The saturation field of the extended Hubbard model of poly(2,6-pyridinylene)

An infinite chain of C5H3N units is modelled by one π orbital on each of the sites A, C, D, E, F (carbon); B (imine nitrogen). Each cell's bonds, with the far end's cell offset in brackets, are of four types:
  α: A–B, B–C, with t = 2.4
  β: A–F, C–D, with t = 2.4
  γ: D–E, E–F, with t = 2.4
  δ: C–A(1), with t = 2.2
Coordination numbers are 3 for A and C, and 2 for B, D, E and F.

  H = Σ_bonds [−t T_ij + V q_i q_j] + Σ_sites [(U/2) q_i² + ε q_i],

with T_ij = Σ_σ (c†_iσ c_jσ + h.c.) and q_i = n_i − 1. Here V = 2 and U = 8; ε = 0 on A, C, D, E and F; ε = −1.2 on B. Energies are in eV. There is n = 1 electron per site. A field adds −ω times the total Sᶻ. What is the least ω = ω_c at which the state with all spins up is a ground state?

Bounds are rounded outwards (lower ones down, upper ones up), and Lanczos's values of Δ up. Percentages come from the printed bounds.

A lower bound on ω_c. The polarized state cannot hop, and is an eigenstate of H with energy 0 per site. If one flipped spin changes H by Δ, a dilute gas of them wins for ω < −Δ. Apply 3 S⁻_A − 2 S⁻_B + 3 S⁻_C − S⁻_D + S⁻_E − S⁻_F, summed over the cells R with phase exp(ikR) at k = π. Lanczos's recursion from this state has the diagonal elements 0, 6, ≈7.8814, ≈8.0711, ≈7.9220 and squared couplings 55.4112, ≈35.531, ≈43.143, ≈24.842. Numbers marked ≈ are rounded from exact fractions, which the later steps use. Two vectors give Δ = 3 − √(9 + 55.4112) ≤ −5.0256, and further ones −5.9252, −6.1822 and −6.2276.
A larger basis has every configuration, up to translation, that H reaches in a few steps from a flip within one site. With 156 of them, the lowest Δ is about −5.505 at k = 0, −5.682 at π/6, −5.875 at π/3, −6.033 at π/2, −6.150 at 2π/3, −6.221 at 5π/6 and −6.246 at π. At k = π the proved bounds are:
steps | configurations | ω_c is at least
1 | 20 | 5.0695
2 | 40 | 5.9431
3 | 62 | 6.1934
4 | 84 | 6.2324
6 | 132 | 6.2449
9 | 204 | 6.2456
Going on to 276 configurations adds nothing at this precision.
The flip can also fall apart. A hole at k = π changes H by at most −1.5576, and a distant down electron at k = 0 by at most −2.0060, so ω_c ≥ 3.5636, which is no better.

An upper bound. Spread the terms of one cell of H − ωSᶻ − μ Σ q_i over equivalent places in a cluster operator h, or in several (I, II, …). The whole is then a positive sum of symmetric copies of these, so if all spins up is lowest in each, it is an exact ground state. The table has the least ω for which this was proved, with each type of term's total shared equally and with the shares optimized. In equal sharing, each of several clusters counts once for every symmetric copy that it has per cell. The equivalent sites are A ~ C and D ~ F. Sites are named by position, so B1 is site B of cell 1.
row | sites | bonds | equal weights | optimized | excess over 6.2456 | seconds
(a) | A0 F0; D0 E0; A0 B0; C0 A1 | 1β; 1γ; 1α; 1δ | 12.238 | 9.716 | 56% | 0.3
(b) | A0 B0 F0; D0 E0 F0; C0 D0 A1 | 1α 1β; 2γ; 1β 1δ | 11.594 | 8.705 | 39% | 0.7
(c) | A0 E0 F0; B0 C0 A1 | 1β 1γ; 1α 1δ | 11.370 | 8.150 | 30% | 0.4
(d) | A0 B0 E0 F0; B0 C0 D0 A1 | 1α 1β 1γ; 1α 1β 1δ | 9.096 | 7.473 | 20% | 1
(e) | B0 C0 D0 A1; A0 D0 E0 F0 | 1α 1β 1δ; 1β 2γ | 12.700 | 7.420 | 19% | 0.7
(f) | B0 C0 D0 E0 A1 | 1α 1β 1γ 1δ | 10.095 | 7.311 | 17% | 0.4
(g) | B0 C0 D0 E0 F0 A1 | 1α 1β 2γ 1δ | 11.748 | 7.252 | 16% | 1
(h) | A0 B0 C0 D0 E0 F0 A1 | 2α 2β 2γ 1δ | 7.994 | 6.749 | 8.1% | 6

Row (c), with sites numbered from 1 as listed, has bonds β 13, γ 23 in I and α 12, δ 23 in II. At ω = 8.16 and μ = −0.58, take
  h on I = −4.8 T_13 − 4.8 T_23 − 0.249 q_1² + 8 q_3² + 4 q_2² + 4 q_1 q_3 + 4 q_2 q_3 + 0.894 q_1 + 1.16 q_3 + 0.58 q_2 − 6.16 Sᶻ_1 − 16.32 Sᶻ_3 − 8.16 Sᶻ_2.
  h on II = −4.8 T_12 − 2.2 T_23 + 9.052 q_2² − 0.803 q_3² + 4 q_1² + 4 q_1 q_2 + 2 q_2 q_3 − 0.62 q_1 + 0.269 q_2 − 0.003 q_3 − 7.576 Sᶻ_2 − 2.584 Sᶻ_3 − 8.16 Sᶻ_1.
All spins up has −15.32 and −9.16. With Sᶻ lower by ½, 1, 3/2, … the lowest levels exceed that by about 0.004, 0.01, 3.62, 6.98, 21.68, 30.64 on I; 0.003, 0.008, 1.41, 3.82, 14.32, 18.32 on II. So ω_c ≤ 8.16. The table's 8.150 has a separate certificate, not shown, with less rounded coefficients.

Row (f) has bonds α 12, β 23, γ 34, δ 25. At ω = 7.32 and μ = −0.214, take
  h = −4.8 T_12 − 4.8 T_23 − 4.8 T_34 − 2.2 T_25 + 8.919 q_2² − 0.919 q_5² + 4 q_1² + 8 q_3² + 4 q_4² + 4 q_1 q_2 + 4 q_2 q_3 + 4 q_3 q_4 + 2 q_2 q_5 − 0.986 q_1 + 0.434 q_2 − 0.006 q_5 + 0.428 q_3 + 0.214 q_4 − 11.813 Sᶻ_2 − 2.827 Sᶻ_5 − 7.32 Sᶻ_1 − 14.64 Sᶻ_3 − 7.32 Sᶻ_4.
All spins up has −21.96. The levels exceed that by about 0.005, 0.01, 1.15, 3.06, 4.66, 7.20, 16.96, 21.74, 36.93, 43.92. So ω_c ≤ 7.32. The table's 7.311 has a separate certificate.

Row (h) is best, and equal weights reach only 7.994. Result: 6.2456 ≤ ω_c ≤ 6.749 eV. So no larger complex can lie more than 0.5034 per flip below the best of the trial states. The upper bound comes from row (h), by a separate certificate that is not shown.